Checking a proposed bound for the transverse-field Ising model on the complete bipartite graph of 2 + 3 sites

Each site has a spin ½ with Pauli matrices X, Y, Z, and a string is a product of these. A bound on the lowest eigenvalue E₀ is claimed by adding the numbered lines. Is the proof sound, and is the claim true?
  (a) H = 4Z₁Z₃ + 4Z₁Z₄ + 4Z₁Z₅ + 4Z₂Z₃ + 4Z₂Z₄ + 4Z₂Z₅ − 3X₁ − 3X₂ − 3X₃ − 3X₄ − 3X₅
    (1) −3X₁ + 4Z₁Z₃ ≥ −5, as these anticommute
    (2) −3X₂ + 4Z₂Z₄ ≥ −5, as these anticommute
    (3) −3X₃ + 4Z₂Z₃ ≥ −5, as these anticommute
    (4) −3X₄ + 4Z₁Z₄ ≥ −5, as these anticommute
    (5) −3X₅ + 4Z₁Z₅ ≥ −5, as these anticommute
    (6) 4Z₂Z₅ ≥ −4
    Claim: E₀ ≥ −29
  (b) H = −Z₁Z₃ − Z₁Z₄ − Z₁Z₅ − Z₂Z₃ − Z₂Z₄ − Z₂Z₅ − 3X₁ − 3X₂ − 3X₃ − 3X₄ − 3X₅
    (1) −3X₁ − Z₁Z₃ ≥ −√10, as these anticommute
    (2) −3X₂ − Z₂Z₄ ≥ −3, as when one string is ±1 the rest have mean 0
    (3) −3X₃ − Z₂Z₃ ≥ −√10, as these anticommute
    (4) −3X₄ − Z₁Z₄ ≥ −√10, as these anticommute
    (5) −3X₅ − Z₁Z₅ ≥ −3, as when one string is ±1 the rest have mean 0
    (6) −Z₂Z₅ ≥ −1
    Claim: E₀ ≥ −7 − 3√10
  (c) H = 2Z₁Z₃ + 2Z₁Z₄ + 2Z₁Z₅ + 2Z₂Z₃ + 2Z₂Z₄ + 2Z₂Z₅ − X₁ − X₂ − X₃ − X₄ − X₅
    (1) −X₁ ≥ −1
    (2) −X₂ + 2Z₂Z₄ ≥ −√5, as these anticommute
    (3) −X₃ + 2Z₂Z₃ ≥ −√5, as these anticommute
    (4) −X₄ + 2Z₁Z₄ ≥ −√5, as these anticommute
    (5) −X₅ + 2Z₂Z₅ ≥ −√5, as these anticommute
    (6) 2Z₁Z₅ ≥ −2
    Claim: E₀ ≥ −3 − 4√5

Proved bounds are rounded outwards (lower ones down, upper ones up). Percentages come from the rounded numbers as printed.

(a) Line by line:
(1) (−3X₁ + 4Z₁Z₃)² = 25, so the minimum is −5.
(2) (−3X₂ + 4Z₂Z₄)² = 25, so the minimum is −5.
(3) (−3X₃ + 4Z₂Z₃)² = 25, so the minimum is −5.
(4) (−3X₄ + 4Z₁Z₄)² = 25, so the minimum is −5.
(5) (−3X₅ + 4Z₁Z₅)² = 25, so the minimum is −5.
(6) (4Z₂Z₅)² = 16, so the minimum is −4.
The left sides add up to H. So the proof is sound, and E₀ ≥ −29.

For an upper bound, take these blocks side by side (unnormalized, with Z = 1 on ↑):
  |↑⟩ + 7|↓⟩ on site 1, with ⟨X₁⟩ = 7/25, ⟨Z₁⟩ = −24/25
  |↑⟩ + 7|↓⟩ on site 2, with ⟨X₂⟩ = 7/25, ⟨Z₂⟩ = −24/25
  5|↑⟩ + |↓⟩ on site 3, with ⟨X₃⟩ = 5/13, ⟨Z₃⟩ = 12/13
  5|↑⟩ + |↓⟩ on site 4, with ⟨X₄⟩ = 5/13, ⟨Z₄⟩ = 12/13
  5|↑⟩ + |↓⟩ on site 5, with ⟨X₅⟩ = 5/13, ⟨Z₅⟩ = 12/13
A term's mean is the product of its parts' means in the blocks. This gives ⟨H⟩ = 4·(−24/25)·(12/13) + 4·(−24/25)·(12/13) + 4·(−24/25)·(12/13) + 4·(−24/25)·(12/13) + 4·(−24/25)·(12/13) + 4·(−24/25)·(12/13) − 3·(7/25) − 3·(7/25) − 3·(5/13) − 3·(5/13) − 3·(5/13) = −8583/325 ≤ −26.4092.

Hence −29 ≤ E₀ ≤ −26.4092, a gap of 9.8% of the trial energy's depth below the spectrum's mean (at 0). Numerically (uncertified) E₀ ≈ −26.5509, so the lower bound has 95% of the slack.

(b) Line by line:
(1) (−3X₁ − Z₁Z₃)² = 10, so the minimum is −√10.
(2) (−3X₂ − Z₂Z₄)² = 10, so the minimum is −√10, not −3. It is reached where no one string is ±1.
(3) (−3X₃ − Z₂Z₃)² = 10, so the minimum is −√10.
(4) (−3X₄ − Z₁Z₄)² = 10, so the minimum is −√10.
(5) (−3X₅ − Z₁Z₅)² = 10, so the minimum is −√10, not −3. It is reached where no one string is ±1.
(6) (−Z₂Z₅)² = 1, so the minimum is −1.
The left sides add up to H. With lines (2) and (5) corrected, the argument proves only E₀ ≥ −√10 − √10 − √10 − √10 − √10 − 1 = −1 − 5√10 ≥ −16.8114, against the claimed −7 − 3√10 ≈ −16.4868.

For an upper bound, take these blocks side by side:
  6|↑↑⟩ + 5|↑↓⟩ + 5|↓↑⟩ + 6|↓↓⟩ on sites 1 and 3, with ⟨X₁⟩ = ⟨X₃⟩ = 60/61, ⟨Z₁⟩ = ⟨Z₃⟩ = 0, ⟨Z₁Z₃⟩ = 11/61
  6|↑↑↑⟩ + 5|↑↑↓⟩ + 5|↑↓↑⟩ + 4|↑↓↓⟩ + 4|↓↑↑⟩ + 5|↓↑↓⟩ + 5|↓↓↑⟩ + 6|↓↓↓⟩ on sites 2, 4 and 5, with ⟨X₂⟩ = 49/51, ⟨Z₂⟩ = ⟨Z₄⟩ = ⟨Z₅⟩ = 0, ⟨X₄⟩ = ⟨X₅⟩ = 50/51, ⟨Z₂Z₄⟩ = ⟨Z₂Z₅⟩ = 10/51
This gives ⟨H⟩ = −11/61 − 10/51 − 10/51 − 3·(60/61) − 3·(49/51) − 3·(60/61) − 3·(50/51) − 3·(50/51) ≤ −15.2388. That does not contradict the claim.

On any set of mutually anticommuting strings P, Σ⟨P⟩² ≤ 1, because the operator Σ⟨P⟩P has the mean Σ⟨P⟩² and squares to that same number. These inequalities can be added with weights. The weighted sets
  2 × {Z₁Z₃, X₁}
  3 × {Z₁Z₃, X₃}
  2 × {Z₂Z₃, X₂}
  3 × {Z₂Z₃, X₃}
  5 × {Z₁Z₄, X₄}
  4 × {Z₂Z₄, X₂}
  1 × {Z₂Z₄, X₄}
  4 × {Z₁Z₅, X₁}
  1 × {Z₁Z₅, X₅}
  5 × {Z₂Z₅, X₅}
add up to 5⟨Z₁Z₃⟩² + 5⟨Z₁Z₄⟩² + 5⟨Z₁Z₅⟩² + 5⟨Z₂Z₃⟩² + 5⟨Z₂Z₄⟩² + 5⟨Z₂Z₅⟩² + 6⟨X₁⟩² + 6⟨X₂⟩² + 6⟨X₃⟩² + 6⟨X₄⟩² + 6⟨X₅⟩² ≤ 30. By Cauchy–Schwarz, with each squared coupling divided by its coefficient in that sum,
  ⟨H⟩² ≤ 30·(1/5 + 1/5 + 1/5 + 1/5 + 1/5 + 1/5 + 9/6 + 9/6 + 9/6 + 9/6 + 9/6) = 261,
so E₀ ≥ −3√29 ≥ −16.1555. The claim is true, though its proof was not sound.

Hence −16.1555 ≤ E₀ ≤ −15.2388, a gap of 6.0% of the trial energy's depth below the spectrum's mean (at 0). Numerically E₀ ≈ −15.5420, so the lower bound has 67% of the slack.

(c) Line by line:
(1) (−X₁)² = 1, so the minimum is −1.
(2) (−X₂ + 2Z₂Z₄)² = 5, so the minimum is −√5.
(3) (−X₃ + 2Z₂Z₃)² = 5, so the minimum is −√5.
(4) (−X₄ + 2Z₁Z₄)² = 5, so the minimum is −√5.
(5) (−X₅ + 2Z₂Z₅)² = 5, so the minimum is −√5.
(6) (2Z₁Z₅)² = 4, so the minimum is −2.
The left sides add up to H − (2Z₁Z₃), not to H. With the missing term bounded by its size, the argument proves only E₀ ≥ −1 − √5 − √5 − √5 − √5 − 2 − 2 = −5 − 4√5 ≥ −13.9443, against the claimed −3 − 4√5 ≈ −11.9443.

For an upper bound, take these blocks side by side:
  |↑↑⟩ + 7|↑↓⟩ + |↓↓⟩ on sites 1 and 3, with ⟨X₁⟩ = ⟨X₃⟩ = 14/51, ⟨Z₁⟩ = 49/51, ⟨Z₃⟩ = −49/51, ⟨Z₁Z₃⟩ = −47/51
  |↑↑↓⟩ + |↑↓↑⟩ + 7|↑↓↓⟩ + |↓↓↓⟩ on sites 2, 4 and 5, with ⟨X₂⟩ = ⟨X₄⟩ = ⟨X₅⟩ = 7/26, ⟨Z₂⟩ = 25/26, ⟨Z₄⟩ = ⟨Z₅⟩ = −25/26, ⟨Z₂Z₄⟩ = ⟨Z₂Z₅⟩ = −12/13
This gives ⟨H⟩ = 2·(−47/51) + 2·(49/51)·(−25/26) + 2·(49/51)·(−25/26) + 2·(25/26)·(−49/51) + 2·(−12/13) + 2·(−12/13) − 14/51 − 7/26 − 14/51 − 7/26 − 7/26 ≤ −12.4351. That is below the claimed bound, so the claim is false.

Hence −13.9443 ≤ E₀ ≤ −12.4351, a gap of 12% of the trial energy's depth below the spectrum's mean (at 0). Numerically E₀ ≈ −12.5504, so the lower bound has 92% of the slack.